Choosing moments to bound the energy of a 12-site piece of the square lattice in the Hubbard model

The sites, with one orbital each, lie on a square grid:

     1   2   3   4
 5   6       7   8
 9  10  11  12

The 14 nearest-neighbour bonds are 1–2–3–4, 5–6, 7–8, 9–10–11–12, 1–6, 3–7, 4–8, 5–9, 6–10 and 7–12. The Hamiltonian is H = −t Σ hᵢⱼ + U Σ nᵢ↑nᵢ↓, where hᵢⱼ = Σσ (c†ᵢσ cⱼσ + h.c.) hops along a bond. Here t = 1 and U = 3, so energies are in units of t.

E₀ is the lowest energy of this finite lattice model with 10 electrons. Which of 11 families of constraints raise a lower bound on it most?

Bounds are rounded outwards (lower ones down, upper ones up). Unless stated otherwise, gaps and percentages come from the printed numbers.

The one-electron levels are ±2.414, ±2.170, ±1.481, ±1, ±0.414 and ±0.311, so 10 free electrons close a shell below a gap of 0.103, at a total of −14.96. With the interaction, the best determinant found, which breaks spin symmetry with |n↑ − n↓| up to 0.62, gives E₀ ≤ −9.240, and a Lanczos vector of spin 0 over 627,264 determinants gives E₀ ≤ −10.385. Their difference, 1.145, serves as the correlation energy.

A ground state makes the matrix ⟨A†B⟩ positive semidefinite for A, B in any list of operators, and has ⟨A†(Σnᵢ − 10)⟩ = 0, so the least ⟨H⟩ under these conditions is a lower bound. The first list has 1, cᵢσ, nᵢ, nᵢ↑nᵢ↓, cᵢ↑cᵢ↓, the spins Sᵢ and their adjoints. Averaging over spin rotations and the four permutations of the sites that preserve H leaves 144 unknown moments, and the bound is −14.960, which up to rounding is no better than dropping the interaction. No state has the optimal moments found. They make site 1 empty, single and double with probabilities p₀ = 0.079, p₁ = 0.921 and p₂ = 0.000, for which Cauchy–Schwarz limits √(⟨h₁₂⟩² + ⟨h₁₆⟩²) to √(8p₁)(√p₀ + √p₂) = 0.76, yet they have √(1.234² + 1.259²) = 1.76.

At site 3 the equations of motion are
  [c₃↑, H] = −c₂↑ − c₄↑ − c₇↑ + 3n₃↓c₃↑,
  [n₃↓c₃↑, H] = 3n₃↓c₃↑ − (n₃↓c₂↑ − S⁻₃c₂↓ + c†₂↓c₃↑c₃↓) − (n₃↓c₄↑ − S⁻₃c₄↓ + c†₄↓c₃↑c₃↓) − (n₃↓c₇↑ − S⁻₃c₇↓ + c†₇↓c₃↑c₃↓).
They suggest some of these 11 candidates, each taken together with adjoints, spin-rotated images and i ↔ j:
- Hubbard operators: nᵢ↓cᵢ↑ on the 12 sites
- spin-flip hops: c†ᵢ↑cⱼ↓ on the 14 bonds
- singlet pairs: cᵢ↑cⱼ↓ − cᵢ↓cⱼ↑ on the 14 bonds
- spin-dressed electrons: Sᶻᵢcⱼ↑ + S⁻ᵢcⱼ↓ on the 14 bonds
- charge-dressed electrons: nᵢcⱼ↑ on the 14 bonds
- electron triples: cᵢ↑cᵢ↓cⱼ↑ on the 14 bonds
- spin twists: Sᵢ×Sⱼ on the 14 bonds
- distant spin dressings: Sᶻᵢcₖ↑ + S⁻ᵢcₖ↓ on the 16 pairs i, k two bonds apart
- distant pair dressings: c†ₖ↓cᵢ↑cᵢ↓ on the 16 pairs i, k two bonds apart
- two-site density matrices: ρ ⪰ 0 on the 14 bonds
- three-site density matrices: ρ ⪰ 0 on the 20 connected triples

Each round tries every candidate left. The table gives the share of the remaining gap that it closes, and the best is kept. A row ends when its family is kept. We stop after six rounds. Figures for sets whose bounds aren't printed use unrounded values.

candidate | round 1 | round 2 | round 3 | round 4 | round 5 | round 6
Hubbard operators | 71%
spin-flip hops | 0% | 0% | 0.3% | <0.1% | 0.1% | <0.1%
singlet pairs | 16% | 0% | 0% | 0% | 0% | 2%
spin-dressed electrons | 0% | 51%
charge-dressed electrons | 18% | 14% | 7% | 9%
electron triples | 0% | 0% | 0% | 0% | <0.1% | 0.2%
spin twists | 0% | 0% | <0.1% | <0.1% | 0% | 0%
distant spin dressings | 0% | 39% | 30%
distant pair dressings | 1% | 13% | 8% | 7% | 15%
two-site density matrices | 28% | 3% | 0.2% | 0.1% | 0% | <0.1%
three-site density matrices | 55% | 38% | 13% | 8% | 10% | 13%

round | added | moments | largest block | seconds for the kept set | E₀ ≥ | gap/correlation energy
1 | Hubbard operators | 198 | 6 | 0.08 | −11.715 | 116%
2 | spin-dressed electrons | 433 | 13 | 0.3 | −11.037 | 57%
3 | distant spin dressings | 887 | 21 | 1.1 | −10.841 | 40%
4 | charge-dressed electrons | 1418 | 28 | 3.4 | −10.802 | 36%
5 | distant pair dressings | 2200 | 36 | 9.4 | −10.738 | 31%
6 | three-site density matrices | 2380 | 36 | 12 | −10.692 | 27%

The spin-dressed electrons work together with the Hubbard operators: they raise the bound by under 0.001 in round 1, but by 0.678 in round 2. Once the Hubbard operators are in, the gain from three-site density matrices falls from 2.496 to 0.499. Leaving one family out of the final set multiplies its gap by 2.7 (Hubbard operators), 1.63 (spin-dressed electrons), 1.38 (distant spin dressings), 1.20 (charge-dressed electrons), 1.22 (distant pair dressings) and 1.15 (three-site density matrices).

Here are some uncertified moments of the optima found, beside the symmetry-averaged trial state's. Spin correlations are left out where the energy needn't fix them yet.

moment | round 1 | round 2 | round 6 | trial state
⟨n₁⟩ | 0.845 | 0.852 | 0.839 | 0.838
⟨n₃⟩ | 0.827 | 0.826 | 0.830 | 0.816
⟨n₄⟩ | 0.828 | 0.823 | 0.831 | 0.845
⟨n₁↑n₁↓⟩ | 0.062 | 0.080 | 0.085 | 0.095
⟨n₃↑n₃↓⟩ | 0.055 | 0.076 | 0.086 | 0.090
⟨n₄↑n₄↓⟩ | 0.044 | 0.057 | 0.063 | 0.074
⟨h₁₂⟩ | 1.142 | 1.153 | 1.126 | 1.179
⟨h₁₆⟩ | 1.049 | 1.058 | 1.094 | 1.065
⟨h₃₄⟩ | 0.883 | 0.901 | 0.891 | 0.884
⟨h₃₇⟩ | 0.709 | 0.689 | 0.667 | 0.647
⟨h₄₈⟩ | 1.110 | 1.040 | 0.985 | 1.026
⟨S₁·S₂⟩ | – | −0.267 | −0.226 | −0.234
⟨S₁·S₆⟩ | – | −0.207 | −0.199 | −0.182
⟨S₃·S₄⟩ | – | −0.210 | −0.191 | −0.184
⟨S₃·S₇⟩ | – | −0.143 | −0.114 | −0.104

The mean occupations per one-electron orbital, each rounded on its own, are:

level | round 1 | round 2 | round 6 | trial state
−2.414 | 1.942 | 1.925 | 1.909 | 1.918
−2.170 | 1.929 | 1.909 | 1.897 | 1.906
−1.481 | 1.827 | 1.881 | 1.878 | 1.886
−1.000 | 1.665 | 1.774 | 1.763 | 1.818
−0.414 | 1.030 | 1.119 | 1.221 | 1.143
−0.311 | 0.937 | 0.827 | 0.854 | 0.797
0.311 | 0.310 | 0.185 | 0.110 | 0.122
0.414 | 0.252 | 0.154 | 0.087 | 0.083
1.000 | 0.107 | 0.086 | 0.086 | 0.115
1.481 | 0.001 | 0.071 | 0.078 | 0.084
2.170 | 0.0003 | 0.033 | 0.053 | 0.066
2.414 | 0.002 | 0.038 | 0.065 | 0.060

With the multipliers checked in interval arithmetic, the families kept give −10.692 ≤ E₀ ≤ −10.385. For other values of U, here is the bracket with the first list and Hubbard operators, and the share of it that one more family closes.

U | −8 | −2 | 1 | 2 | 4 | 8 | 16
E₀ ≤ | −44.149 | −20.130 | −13.068 | −11.564 | −9.467 | −7.358 | −5.886
E₀ ≥ | −45.395 | −20.917 | −13.482 | −12.464 | −11.148 | −9.839 | −8.857
spin-flip hops | 0% | 0% | 0% | 0% | 0% | 0% | 0%
singlet pairs | 0% | 0% | 0% | 0% | 0% | 0% | 0%
spin-dressed electrons | 13% | 15% | 49% | 50% | 52% | 54% | 56%
charge-dressed electrons | 25% | 17% | 13% | 13% | 15% | 22% | 32%
electron triples | 0% | 0% | 0% | 0% | 0% | 0% | 0%
spin twists | 0% | 0% | 0% | 0% | 0% | 0% | 0%
distant spin dressings | 6% | 26% | 42% | 39% | 40% | 38% | 33%
distant pair dressings | 8% | 15% | 18% | 15% | 12% | 7% | 3%
two-site density matrices | 0% | 0% | <0.1% | 1% | 8% | 26% | 49%
three-site density matrices | 21% | 8% | 23% | 32% | 41% | 52% | 64%